Casimir bounds for spins 1 on an 11-site fragment of the face-centred cubic lattice

All 11 sites have spin s = 1. H = Σ J Sᵢ·Sⱼ over 24 bonds:
J = 1 on 1–3, 1–6, 1–7, 2–3, 2–6, 2–8, 3–4, 3–5, 3–6, 3–7, 3–8, 3–9, 4–7, 4–9, 5–8, 5–9, 6–7, 6–8, 6–10, 7–9, 7–11, 8–9, 8–10, 9–11
Bound E₀, the lowest of its 177,147 energies, by splitting H into solvable pieces.

Bounds are rounded outwards (lower ones down, upper ones up). Gaps, the slack and its shares come from the printed numbers.

If H is a sum of pieces, E₀ is at least the sum of their lowest eigenvalues. S(A) sums the spins on the sites A, so S(A)² = Σ s(s+1) + 2Σ Sᵢ·Sⱼ. Two such spins of sizes a and b, coupled to c (written a ⊗ b → c), have S(A)·S(B) = [c(c+1) − a(a+1) − b(b+1)]/2. Images are under the 4 symmetries generated by (2 4)(6 7)(8 9)(10 11) and (1 5)(6 8)(7 9).

Minimizing each bond, E₀ ≥ −24×1×(1 + 1) = −48. That would need S₃·S(1,2,4…9) = −8×2 = −16, below its minimum −9.

A star is a site with some of its neighbours. A linear program shares the couplings among stars:
  S₃·S(1,2,4…9) ≥ −1×(8 + 1) = −9
  0.5 S₆·S(1,2,7,10) ≥ −0.5×1×(4 + 1) = −2.5; likewise S₇·S(1,4,6,11), S₈·S(2,5,9,10) and S₉·S(4,5,8,11)
  0.5 S₆·S(1,2,8,10) ≥ −0.5×1×(4 + 1) = −2.5; likewise S₇·S(1,4,9,11), S₈·S(2,5,6,10) and S₉·S(4,5,7,11)
Pairs in several pieces get their full J: 2×0.5 = 1 on 1–6, 2–6, 6–7, 6–8, 6–10 (and pairs equivalent by symmetry). So E₀ ≥ −9 − 4×2.5 − 4×2.5 = −29. No weights do better: ⟨Sᵢ·Sⱼ⟩ = −1.5 on 1–3, 3–5, 6–10, 7–11, 8–10, 9–11; −1.25 on 1–6, 1–7, 2–6, 2–8, 4–7, 4–9, 5–8, 5–9; −1 on 2–3, 3–4, 3–6, 3–7, 3–8, 3–9, 6–7, 6–8, 7–9, 8–9 obeys all such inequalities at this energy. But it makes S(1,3,6,7)² = 8 + 2×(−1.5 − 2×1.25 − 3×1) = −6, below its minimum 0.

Adding triangles and tetrahedra:
  0.5 S(1,3,6,7)² ≥ 0; likewise S(3,5,8,9)²
  S₂·S(3,6,8) ≥ −1×(3 + 1) = −4; likewise S₄·S(3,7,9)
  0.5 S(6,8,10)² ≥ 0; likewise S(7,9,11)²
Subtract the squares' s(s+1) terms, 7×2 = 14. So E₀ ≥ −2×4 − 14 = −22. Bicliques such as S(3,6)·S(1,2,7,8) gain nothing.

S(A)², S(B)² and S(A)·S(B) commute, so mixed pieces are solvable too, bonded or not:
  0.36 S₆·S(1,2,3,7,8,10) + 0.09 S(1,2,3,7,8,10)² is least at 1 ⊗ 2 → 1: 0.36×(−3) + 0.09×6 = −0.54 [4 images]
  −0.18 S₂·S(1,6,7,10) + 0.031 S(1,6,7,10)² is least at 1 ⊗ 2 → 3: −0.18×2 + 0.031×6 = −0.174 [4 images]
  −0.18 S(6,10)·S(3,5,9) + 0.199 S(6,10)² + 0.012 S(3,5,9)² is least at 0 ⊗ 0 → 0: −0.18×0 + 0.199×0 + 0.012×0 = 0 [4 images]
  0.312 S₁·S(3,6,7) + 0.078 S(3,6,7)² is least at 1 ⊗ 2 → 1: 0.312×(−3) + 0.078×6 = −0.468 [2 images]
  0.64 S₂·S(3,6,8) + 0.14 S(3,6,8)² is least at 1 ⊗ 2 → 1: 0.64×(−3) + 0.14×6 = −1.08 [2 images]
  0.28 S₁·S₃ ≥ −0.28×1×(1 + 1) = −0.56; likewise S₃·S₅
  −0.062 S₁·S₁₀ ≥ −0.062×1×1 = −0.062; likewise S₁·S₁₁, S₅·S₁₀ and S₅·S₁₁
  −0.062 S₆·S₁₁ ≥ −0.062×1×1 = −0.062; likewise S₇·S₁₀, S₈·S₁₁ and S₉·S₁₀
Pairs in several pieces get their full J: 0.18 − 0.18 = 0 on 1–2, 1–8, 2–7; 0.312 + 0.28 + 2×0.18 + 2×0.024 = 1 on 1–3; 0.36 + 0.312 + 0.18 + 2×0.062 + 0.024 = 1 on 1–6; 0.18 + 0.062 − 0.062 − 0.18 = 0 on 1–10, 6–11; 0.64 + 2×0.18 = 1 on 2–3; 0.64 + 0.36 + 0.18 − 0.18 = 1 on 2–6; 2×0.18 − 2×0.18 = 0 on 2–10, 3–10, 6–9; 0.36 + 0.28 + 2×0.18 + 0.156 + 0.024 − 0.18 = 1 on 3–6; 2×0.36 + 0.156 + 2×0.062 = 1 on 6–7; 2×0.36 + 0.28 = 1 on 6–8; 0.398 + 0.36 + 0.18 + 0.062 = 1 on 6–10 (and pairs equivalent by symmetry). Subtract the squares' s(s+1) terms, 5.7×2 = 11.4. So E₀ ≥ −4×0.54 − 4×0.174 − 2×0.468 − 2×1.08 − 2×0.56 − 4×0.062 − 4×0.062 − 11.4 = −18.968.

Any state's mean energy bounds E₀ from above. A collinear state with 2, 3, 7, 9, 10 down frustrates 1–6, 2–3, 3–7, 3–9, 5–8, 6–8, 7–9 and gives −17×1 + 7×1 = −10. In a coupled state Sᵢ acts as gᵢS(A) (projection theorem), with g = 1 at first. Joining A to B adds the energy K times the product S(A)·S(B), where K = Σ J gᵢgⱼ over the bonds between them:
  Align S(1,5) to 2: g = 1/2.
  Align S(2,7,10) to 3: g = 1/3.
  Align S(4,8,11) to 3: g = 1/3.
  S(1,5) with S₃, 2 ⊗ 1 → 1: product (2 − 6 − 2)/2 = −3, K = 2×1×(1/2) = 1, energy −3.
  S(2,7,10) with S₆, 3 ⊗ 1 → 2: product (6 − 12 − 2)/2 = −4, K = 3×1×(1/3) = 1, energy −4; g scales by (12 − 4)/6 = 4/3 and −1/3.
  S(2,6,7,10) with S₉, 2 ⊗ 1 → 3: product (12 − 6 − 2)/2 = 2, K = 1×(4/9) = 4/9, energy 8/9; g scales by (6 + 2)/12 = 2/3 and 1/3.
  S(2,6,7,9,10) with S(4,8,11), 3 ⊗ 3 → 0: product (0 − 12 − 12)/2 = −12, K = 4×1×(8/27)×(1/3) + 1×(−2/9)×(1/3) + 3×1×(1/3)×(1/3) = 53/81, energy −212/27.
So E₀ ≤ −3 − 4 + 8/9 − 212/27 = −377/27, with S = 1 carried by S(1,3,5).

method | certified E₀ | relative gap to −15.322
24 bonds | ≥ −48.000 | 213%
+ 493 stars | ≥ −29.000 | 89%
+ 22 triangles and tetrahedra | ≥ −22.000 | 44%
+ 57 bicliques | ≥ −22.000 | 44%
26 pieces as above | ≥ −18.968 | 24%
best mixed pieces found on pairs, ≤ 6 connected sites, stars or bicliques (0.1 s) | ≥ −17.571 | 15%
SDP, ⟨O†O⟩ ≥ 0 for O linear in the spins (20 moments, <0.1 s) | ≥ −21.384 | 40%
SDP, O quadratic (456 moments, 0.3 s) | ≥ −15.939 | 4.0%
collinear | ≤ −10.000 | 35%
coupled | ≤ −13.962 | 8.9%
matrix-product state (80 multiplets kept, S = 1, 1 s) | ≤ −15.322 | 0

Uncertified ⟨Sᵢ·Sⱼ⟩, averaged over images, in the matrix-product state (coupled state in brackets): −1.306 (−1.500) on 1–3, −0.507 (0.000) on 1–6, −0.596 (0.000) on 2–3, −1.254 (−1.259) on 2–6, 0.224 (0.000) on 3–6, −0.812 (−1.333) on 6–7, 0.749 (0.889) on 6–8, −1.311 (−1.259) on 6–10. The last split's slack, −15.322 + 18.968 = 3.646, divides among its pieces by how far their means in that state (from unrounded correlations) exceed their minima:
piece | mean | minimum | share with images
−0.18 S(6,10)·S(3,5,9) + 0.199 S(6,10)² + 0.012 S(3,5,9)² | 0.232 | 0 | 25%
−0.18 S₂·S(1,6,7,10) + 0.031 S(1,6,7,10)² | −0.007 | −0.174 | 18%
0.64 S₂·S(3,6,8) + 0.14 S(3,6,8)² | −0.81 | −1.08 | 15%
0.36 S₆·S(1,2,3,7,8,10) + 0.09 S(1,2,3,7,8,10)² | −0.414 | −0.54 | 14%
0.28 S₁·S₃ | −0.366 | −0.56 | 11%
0.312 S₁·S(3,6,7) + 0.078 S(3,6,7)² | −0.31 | −0.468 | 9%
−0.062 S₁·S₁₀ | −0.007 | −0.062 | 6%
−0.062 S₆·S₁₁ | −0.040 | −0.062 | 2%